Ground-state conditions on ⟨Z⟩ for the spin-1/2 XYZ model in a field on the bond-decorated triangular lattice, η = 0.5, Δ = 0.4, h = 1.5

Spins 1/2 with Pauli matrices X, Y, Z sit on the infinite triangular lattice with an extra site on every bond. Its 2D cell has four sites (A, B1 to B3), and B1(1,−1) is B1 shifted by (1,−1) cells. Each cell's six bonds are equivalent, with J = 1: A–B1, A–B1(1,−1), A–B2, A–B2(0,1), A–B3, A–B3(−1,0).
H = Σ J (XᵢXⱼ + η YᵢYⱼ + Δ ZᵢZⱼ) − h Σ Zᵢ counts each bond once, with η = 0.5, Δ = 0.4 and h = 1.5. Bound m(B), the mean of ⟨Z⟩ over the B sites, from both sides, for every periodic state that has the least energy per site, e.

Bounds and ranges are rounded outwards (lower ends down, upper ends up). Widths and percentages come from the printed numbers.

Let x be the mean of ⟨XX⟩ over the bonds, y that of ⟨YY⟩ over the bonds, z that of ⟨ZZ⟩ over the bonds and m(A), m(B) those of ⟨Z⟩ over each letter's sites. Then e = 1.5 x + 0.75 y + 0.6 z − 0.375 m(A) − 1.125 m(B). A ground state is stationary, ⟨[H, O]⟩ = 0 for any local O. It is also stable, ⟨P†[H, P]⟩ ≥ 0, as no local operator P can lower its energy (Bratteli–Kishimoto–Robinson). Both conditions are linear in the state, so they survive averaging over symmetries.

Call B1 site 0 and its neighbours A, A(−1,1) sites 1 to 2. Then
  [H, X₀]/2i = −1.5 Y₀ + 0.4 Y₀Z₁ + 0.4 Y₀Z₂ − 0.5 Z₀Y₁ − 0.5 Z₀Y₂
  [H, Y₀]/2i = 1.5 X₀ − 0.4 X₀Z₁ − 0.4 X₀Z₂ + Z₀X₁ + Z₀X₂
For P = aX₀ + ibY₀, stability reads a²(1.5 m(B) − 0.8 z − y) + 2ab(−1.5 + 0.8 m(A)) + b²(1.5 m(B) − 0.8 z − 2x) ≥ 0 for all real a and b. In particular a = ±b gives 3m(B) − 1.6 z − y − 2x − 3 + 1.6 m(A) ≥ 0 and 3m(B) − 1.6 z − y − 2x + 3 − 1.6 m(A) ≥ 0.
Stationarity of Y₀X₁, with equivalent strings merged and B1(1,−1) as site 3, B2 as site 4 and B2(0,1) as site 5, is
  m(B) − 0.5 m(A) + 1.5 x − 1.5 y − 0.4 ⟨X₀X₁Z₂⟩ + 0.4 ⟨Y₀Y₁Z₃⟩ + 0.8 ⟨Y₀Y₁Z₄⟩ + 0.8 ⟨Y₀Y₁Z₅⟩ − 0.5 ⟨Y₀Z₁Y₃⟩ − ⟨Y₀Z₁Y₄⟩ − ⟨Y₀Z₁Y₅⟩ + ⟨Z₀X₁X₂⟩ = 0.

Any state bounds e from above. These repeat a unit along the given cell vectors, perhaps with commuting or disjoint gates on top, so that interval arithmetic can evaluate them on the infinite lattice.
optimized unit | repeated by | e ≤
four unentangled spins | (1,0) (0,1) | −1.8751
four spins with 6 commuting gates exp(−iθSᶻSᶻ), one a bond, in local axes | (1,0) (0,1) | −1.9661
one 16-site cluster | (2,−2) (1,1) | −1.9445
one 16-site cluster joined by four 4-site gates | (2,0) (0,2) | −1.9785

The matrix ⟨P†Q⟩ over any list of operators is positive semidefinite in every state. A ground state averaged over symmetries keeps its energy, so entries can be equated under translations and 12 point operations, and many vanish or coincide by spin symmetries and time reversal. Optimizing over the remaining entries, or moments, is a semidefinite program, whose dual certificate is verified in interval arithmetic. Lists are centred on A and B1, with 1 included, and reach is the sum of an operator's sites' distances from the centre, in bonds. This positivity uses X, Y, Z to reach 2 (39+39); H's own bond strings to reach 3 (36+36); other Pauli strings on bonds to reach 3 (72+72); products of spins two steps apart to reach 2 (189+99). Stability uses X, Y, Z to reach 2 (39+39); bond strings to reach 1 (54+18). The equations come from those short products O of two listed operators whose commutator needs no new moment. Each row minimizes and maximizes m(B), and also e where no trial energy is assumed.
row | constraints | moments | equations | m(B) | width, of the possible 2 | e | seconds for m(B)
1 | positivity, and e at most the unentangled state's | 1204 | 0 | 0.295 to 0.889 | 30% | ≥ −2.0009 | 4
2 | positivity, and e at most the best trial state's | 1204 | 0 | 0.518 to 0.769 | 13% | ≥ −2.0009 | 4
3 | positivity and stationarity, with no trial state | 1204 | 72 | −0.982 to 0.929 | 96% | −2.0000 to 2.1701 | 4
4 | row 3, and stability for P on one site | 1204 | 72 | 0.407 to 0.915 | 25% | −2.0000 to −1.0967 | 4
5 | row 3, and stability for sums of one-site operators | 1248 | 81 | 0.494 to 0.904 | 21% | −1.9999 to −1.2843 | 5
6 | row 5, with bond strings in those sums | 1248 | 81 | 0.615 to 0.842 | 11% | −1.9981 to −1.6644 | 6
7 | row 6 without stationarity | 1248 | 0 | 0.606 to 0.847 | 12% | −1.9997 to −1.6359 | 6
8 | row 6, and e at most the best trial state's | 1248 | 81 | 0.615 to 0.703 | 4.4% | ≥ −1.9981 | 5
9 | row 8 with longer lists | 3528 | 314 | 0.621 to 0.692 | 3.6% | ≥ −1.9947 | 79

A row inherits any bound of a row whose constraints it includes, where that is tighter than its own solve gave. Row 9 takes three-spin products to reach 2 (405+27) for positivity and X, Y, Z to reach 4 (147+153) for stability. The trial energy alone (row 2) leaves a window of 0.251, stability and stationarity alone (row 6) leave 0.227, and together (row 8) they leave 0.088. With no wavefunction at all, the conditions prove e ≤ −1.6644, which is weaker than even the unentangled state.

The rows' certificates aren't printed. Row 9 gives the best lower bound on e, and a trial state the best upper one. So −1.9947 ≤ e ≤ −1.9785, which is 0.1034 to 0.1196 below the unentangled state's −1.8751. Diagonalizing 16 sites with periods (2,−2) (1,1) gives an uncertified −1.9886.
The result is 0.621 ≤ m(B) ≤ 0.692, from row 9. The unentangled state has 0.597, which is ruled out, and the best trial state has 0.631. Row 8 also bounds other symmetry-averaged means:
mean | proved range
x | −0.727 to −0.606
y | −0.241 to −0.152
z | −0.332 to −0.170
XX on A–A(1,0) (2 steps apart) | 0.604 to 0.841
XX on A–B1(1,0) (3 steps apart) | −0.690 to −0.469
XX on A–B1(−1,0) (3 steps apart) | −0.701 to −0.464

At other fields, row 6 needs no trial state to give:
h | m(B) | e | width of e's range, relative to its lower end
0.5 | −0.572 to 0.828 | −1.6505 to −0.6038 | 63%
1 | 0.333 to 0.837 | −1.7927 to −1.1210 | 37%
2 | 0.701 to 0.852 | −2.2380 to −1.9646 | 12%
2.5 | 0.753 to 0.875 | −2.5013 to −2.2194 | 11%
3.5 | 0.832 to 0.971 | −3.1283 to −2.9380 | 6.1%